Traces of powers of H for an Ising–XXZ model on an open chain of four sites

Each site has a spin ½ with Pauli matrices X, Y, Z, and a string is a product of these. From symmetries and four moments of the spectrum, bound the lowest eigenvalue E₀ of
  (a) H = 2Z₁Z₂ + Z₂Z₃ + 2Z₃Z₄ + 3X₂X₃ + 3Y₂Y₃
  (b) H = 2Z₁Z₂ − Z₂Z₃ + 2Z₃Z₄ + X₃X₄ + Y₃Y₄ + X₁X₂ + Y₁Y₂

Bounds are rounded outwards (lower ones down, upper ones up). Percentages come from the rounded numbers as printed.

(a) Let τ be the trace divided by 16, which picks out the constant term. Then τ(H) = 0 and τ(H²) = 4 + 1 + 4 + 9 + 9 = 27. The commuting pairs give
  2(2Z₁Z₂)(Z₂Z₃) = 4Z₁Z₃
  2(2Z₁Z₂)(2Z₃Z₄) = 8Z₁Z₂Z₃Z₄
  2(Z₂Z₃)(2Z₃Z₄) = 4Z₂Z₄
  2(Z₂Z₃)(3X₂X₃) = −6Y₂Y₃
  2(Z₂Z₃)(3Y₂Y₃) = −6X₂X₃
  2(3X₂X₃)(3Y₂Y₃) = −18Z₂Z₃
so H² = 27 + 4Z₁Z₃ + 8Z₁Z₂Z₃Z₄ + 4Z₂Z₄ − 6Y₂Y₃ − 6X₂X₃ − 18Z₂Z₃. Pairing equal strings, τ(H³) = −18 + 3·(−6) + 3·(−6) = −54 and τ(H⁴) = 27² + 4² + 8² + 4² + 6² + 6² + 18² = 1221.

By Samuelson's inequality, a value taken by a fraction w of a list is within √(variance·(1/w − 1)) of its mean. With w = 1/16, E₀ ≥ −√(27·15) = −9√5 ≥ −20.1247. But Z₁ and X₁X₂X₃X₄ commute with H and anticommute with each other, so every level is at least double. Then w = 1/8 and E₀ ≥ −3√21 ≥ −13.7478.

The same inequality holds for the spectrum of (H − 1/2)². For (H − a)², the mean is τ(H²) + a² and the variance is τ(H⁴) − τ(H²)² − 4aτ(H³) + 4a²τ(H²). Here the mean is 27 + 1/4 = 109/4 and the variance is 1221 − 729 + 108 + 27 = 627. So (E₀ − 1/2)² ≤ 109/4 + √(627·7) = 109/4 + √4389, and E₀ ≥ −9.1696.

The best mixed state proportional to (H − b)² has as its energy the lower root of τ(H²)x² − τ(H³)x − τ(H²)². From 27x² + 54x − 729 = 0, E₀ ≤ −1 − 2√7 ≤ −6.2915. To do better, take these blocks side by side (unnormalized, with Z = 1 on ↑):
  2|↓↑↓⟩ − |↓↓↑⟩ on sites 1, 2 and 3, with ⟨Z₃⟩ = ⟨Z₁Z₂⟩ = −3/5, ⟨X₂X₃⟩ = ⟨Y₂Y₃⟩ = −4/5, ⟨Z₂Z₃⟩ = −1
  |↑⟩ on site 4, with ⟨Z₄⟩ = 1
A term's mean is the product of its parts' means in the blocks. This gives ⟨H⟩ = 2·(−3/5) − 1 + 2·(−3/5) + 3·(−4/5) + 3·(−4/5) = −41/5 = −8.2.

Hence −9.1696 ≤ E₀ ≤ −8.2, a gap of 12% of the trial energy's depth below the spectrum's mean (at 0). Numerically (uncertified) E₀ ≈ −8.2111, so the lower bound has 99% of the slack.

(b) Here τ(H²) = 4 + 1 + 4 + 1 + 1 + 1 + 1 = 13. The commuting pairs give
  2(2Z₁Z₂)(−Z₂Z₃) = −4Z₁Z₃
  2(2Z₁Z₂)(2Z₃Z₄) = 8Z₁Z₂Z₃Z₄
  2(2Z₁Z₂)(X₃X₄) = 4Z₁Z₂X₃X₄
  2(2Z₁Z₂)(Y₃Y₄) = 4Z₁Z₂Y₃Y₄
  2(2Z₁Z₂)(X₁X₂) = −4Y₁Y₂
  2(2Z₁Z₂)(Y₁Y₂) = −4X₁X₂
  2(−Z₂Z₃)(2Z₃Z₄) = −4Z₂Z₄
  2(2Z₃Z₄)(X₃X₄) = −4Y₃Y₄
  2(2Z₃Z₄)(Y₃Y₄) = −4X₃X₄
  2(2Z₃Z₄)(X₁X₂) = 4X₁X₂Z₃Z₄
  2(2Z₃Z₄)(Y₁Y₂) = 4Y₁Y₂Z₃Z₄
  2(X₃X₄)(Y₃Y₄) = −2Z₃Z₄
  2(X₃X₄)(X₁X₂) = 2X₁X₂X₃X₄
  2(X₃X₄)(Y₁Y₂) = 2Y₁Y₂X₃X₄
  2(Y₃Y₄)(X₁X₂) = 2X₁X₂Y₃Y₄
  2(Y₃Y₄)(Y₁Y₂) = 2Y₁Y₂Y₃Y₄
  2(X₁X₂)(Y₁Y₂) = −2Z₁Z₂
so H² = 13 − 4Z₁Z₃ + 8Z₁Z₂Z₃Z₄ + 4Z₁Z₂X₃X₄ + 4Z₁Z₂Y₃Y₄ − 4Y₁Y₂ − 4X₁X₂ − 4Z₂Z₄ − 4Y₃Y₄ − 4X₃X₄ + 4X₁X₂Z₃Z₄ + 4Y₁Y₂Z₃Z₄ − 2Z₃Z₄ + 2X₁X₂X₃X₄ + 2Y₁Y₂X₃X₄ + 2X₁X₂Y₃Y₄ + 2Y₁Y₂Y₃Y₄ − 2Z₁Z₂. Pairing equal strings, τ(H³) = 2·(−2) + 2·(−2) − 4 − 4 − 4 − 4 = −24 and τ(H⁴) = 13² + 4² + 8² + 4² + 4² + 4² + 4² + 4² + 4² + 4² + 4² + 4² + 2² + 2² + 2² + 2² + 2² + 2² = 417.

With w = 1/16, E₀ ≥ −√(13·15) = −√195 ≥ −13.9643.

The same inequality holds for the spectrum of (H − 1/2)². Here the mean is 13 + 1/4 = 53/4 and the variance is 417 − 169 + 48 + 13 = 309. So (E₀ − 1/2)² ≤ 53/4 + √(309·15) = 53/4 + 3√515, and E₀ ≥ −8.5184.

From 13x² + 24x − 169 = 0, E₀ ≤ −4.6449. To do better, start from the state with X₁X₂ = Z₁Z₂ = X₃X₄ = Z₃Z₄ = −1. With c = cos θ and s = sin θ, U = exp(iθG/2) has U†PU = cP + i·sPG if P anticommutes with G. Apply U for
  G = X₁Y₂Z₃, c₁ = 24/25, s₁ = −7/25
Only products of the fixed strings have nonzero means in the starting state, so ⟨Z₁Z₂⟩ = ⟨Z₃Z₄⟩ = −1, ⟨Z₂Z₃⟩ = −s₁ = 7/25, ⟨X₃X₄⟩ = ⟨Y₃Y₄⟩ = ⟨X₁X₂⟩ = ⟨Y₁Y₂⟩ = −c₁ = −24/25. This gives ⟨H⟩ = 2·(−1) − 7/25 + 2·(−1) − 24/25 − 24/25 − 24/25 − 24/25 = −8.12.

Hence −8.5184 ≤ E₀ ≤ −8.12, a gap of 4.9% of the trial energy's depth below the spectrum's mean (at 0). Numerically E₀ ≈ −8.1231, so the lower bound has over 99% of the slack.